Is there a gap in a chain of 3 species with biased exchange?

Each site of an infinite chain has the states |0⟩, |1⟩, |2⟩, and H = Σhᵢ, where hᵢ acts on 2 consecutive sites as P₁ + 2P₂ + (1/2)P₃, with orthogonal projectors on
P₁: |02⟩ − 4|20⟩
P₂: |12⟩ − 4|21⟩
P₃: the span of |11⟩, |22⟩
Bound Δ, the infimum of the positive spectrum over all finite defects and domain walls between zero-energy states.

All bounds are rounded outwards (lower ones down, upper ones up). The percentage width comes from the printed bounds, as does the percentage after “at least”, which is rounded down.

The moves conserve the counts N(1) and N(2). Up to period 3, the repeating patterns on which no term acts are 0, 01 and 001.

Upper bounds. H maps a finite defect in such patterns only to other shapes and positions of it, and any positive level among these is at least Δ (z is the Bloch phase per step, tried at ±1). A search of hundreds of defects for low levels gave these examples:
- …0101 2 0101… and …1010 2 1010… form a closed class, which travels in steps of 2. On it 17H = [[18,−8−4z⁻¹], [−8−4z,33]]. At z = 1 the lowest level is (51 − 3√89)/34 ≤ 0.6676.
- …000 2 000… only hops, in steps of 1. On it 17H = 17 − 4z − 4z⁻¹. At z = 1 this is 9/17.
- …000 11 000… cannot move. On it H = 1/2.

On 3 sites, h₁+h₂ splits the strings on which it acts into connected classes:
002 020 200: [[1,−4,0], [−4,17,−4], [0,−4,16]]/17, eigenvalues 0, 13/17, 21/17
011 (and 1 more with this spectrum): 1/2
012 021 201 (and 1 more with this spectrum): [[2,−8,0], [−8,33,−4], [0,−4,16]]/17, characteristic polynomial x(289x² − 867x + 546), eigenvalues 0, (51 − √417)/34, (51 + √417)/34
022 202 220: [[19,−8,0], [−8,34,−8], [0,−8,49]]/34, characteristic polynomial (x − 1)(1156x² − 2312x + 803), eigenvalues (34 − √353)/34, 1, (34 + √353)/34
111 (and 1 more with this spectrum): 1
112 121 211 (and 1 more with this spectrum): [[21,−16,0], [−16,68,−16], [0,−16,81]]/34, characteristic polynomial 1156x³ − 5780x² + 8125x − 2634, eigenvalues 0.462, 1.80, 2.73

A short certificate, checked exactly, is M = {h₁,h₂} + ΣᵢΣ_P aᵢ(P) g(P) Pᵢ ≥ 0, where h = Σg(P) P:
projector | g | a₁, a₂ | g − Σa
P₁ | 1 | 0.4, 0.26 | 0.34
P₂ | 2 | 0.8, 0.86 | 0.34
P₃ | 1/2 | 0.08, 0.08 | 0.34
The anticommutators have total weight 1 at distance 1, as in H², and farther terms commute and have products ≥ 0. So the translates of M add up to at most H² − 0.34H, and Δ ≥ 0.34. On each class of connected states on which a term acts, M is
002 020 200: [[221,−1084,800], [−1084,5476,−4560], [800,−4560,5440]]/14450, eigenvalues 0, 0.0651, 0.706
011 (and 1 more with this spectrum): 1/25
012 021 201: [[731,−3124,800], [−3124,13466,−3880], [800,−3880,2720]]/7225, eigenvalues 0, 0.206, 2.14
022 202 220: [[1768,−3260,800], [−3260,7261,−5784], [800,−5784,17714]]/14450, eigenvalues 0.00301, 0.428, 1.42
102 120 210: eigenvalues 0, 0.0924, 1.99
111 (and 1 more with this spectrum): 29/50
112 121 211: eigenvalues 0.00502, 1.34, 4.50
122 212 221: eigenvalues 0.00271, 1.28, 4.56

Lower bounds. Let εₘ be the least nonzero level of m consecutive terms with open ends. Terms more than 1 apart commute, so their products are ≥ 0, and ‖h‖ ≤ 2. Squaring the block and adding its translates, as Knabe did, then gives Δ ≥ (mεₘ − 2)/(m − 1). Gosset and Mozgunov's weights j(m + 1 − j) on the terms give (ε₇ − 1/6) at m = 7. More flexibly, a semidefinite program makes Σᵢⱼhᵢhⱼ/(m − |i − j|) − γΣhᵢ/m + Y⊗1 − 1⊗Y ≥ 0 on the block, where Y acts on the excited states of m − 1 terms, within each class of strings that they connect. Over all translates Y cancels and only distant products are missing, so H² ≥ γH and Δ ≥ γ.
m | largest matrix | εₘ ≥ | in the class of | Knabe | Gosset–Mozgunov | unknowns in Y | γ | seconds
2 | 3 | 0.4474 | 022 | none | none | 4 | 0.453 | 0.04
3 | 6 | 0.4369 | 0022 | none | none | 31 | 0.4973 | 0.08
4 | 10 | 0.4343 | 00022 | none | 0.0408 | 173 | 0.49983 | 0.2
5 | 20 | 0.4336 | 000022 | 0.042 | 0.161 | 910 | 0.499989 | 0.7
6 | 35 | 0.4334 | 0000022 | 0.120 | 0.227 | – | not run | 0.2
7 | 70 | 0.4333 | 00000022 | 0.172 | 0.266 | – | not run | 0.5

What mattered at m = 5. Each version of that inequality is limited by a worst block state (uncertified), whose products at distance 0, 1, … add up to about the best γ, in units of its energy. With Y = 0 it has 1, 4, 9, 20, 66% of its energy on successive terms, whereas Y forces equal shares.
version | % of its energy in the leading parts of h | products by distance | γ
Y = 0 | P₃: 68, P₁: 32 | 0.659, −0.271, ≈0, ≈0, ≈0 | 0.387
no products beyond distance 1 | P₃: 100, the rest: <1 | 0.500, −0.0002 | 0.499977
full | P₃: 100 | 0.500, ≈0, ≈0, ≈0, ≈0 | 0.499989

So 0.499989 ≤ Δ ≤ 1/2, a width of 0.0022% of the upper bound. The level ε₇ ≤ 0.4334, with ≈0, <1, <1, 1, 4, 14, 81% of its energy on successive terms, lies at least 13% below Δ: the ends put it inside the bulk gap.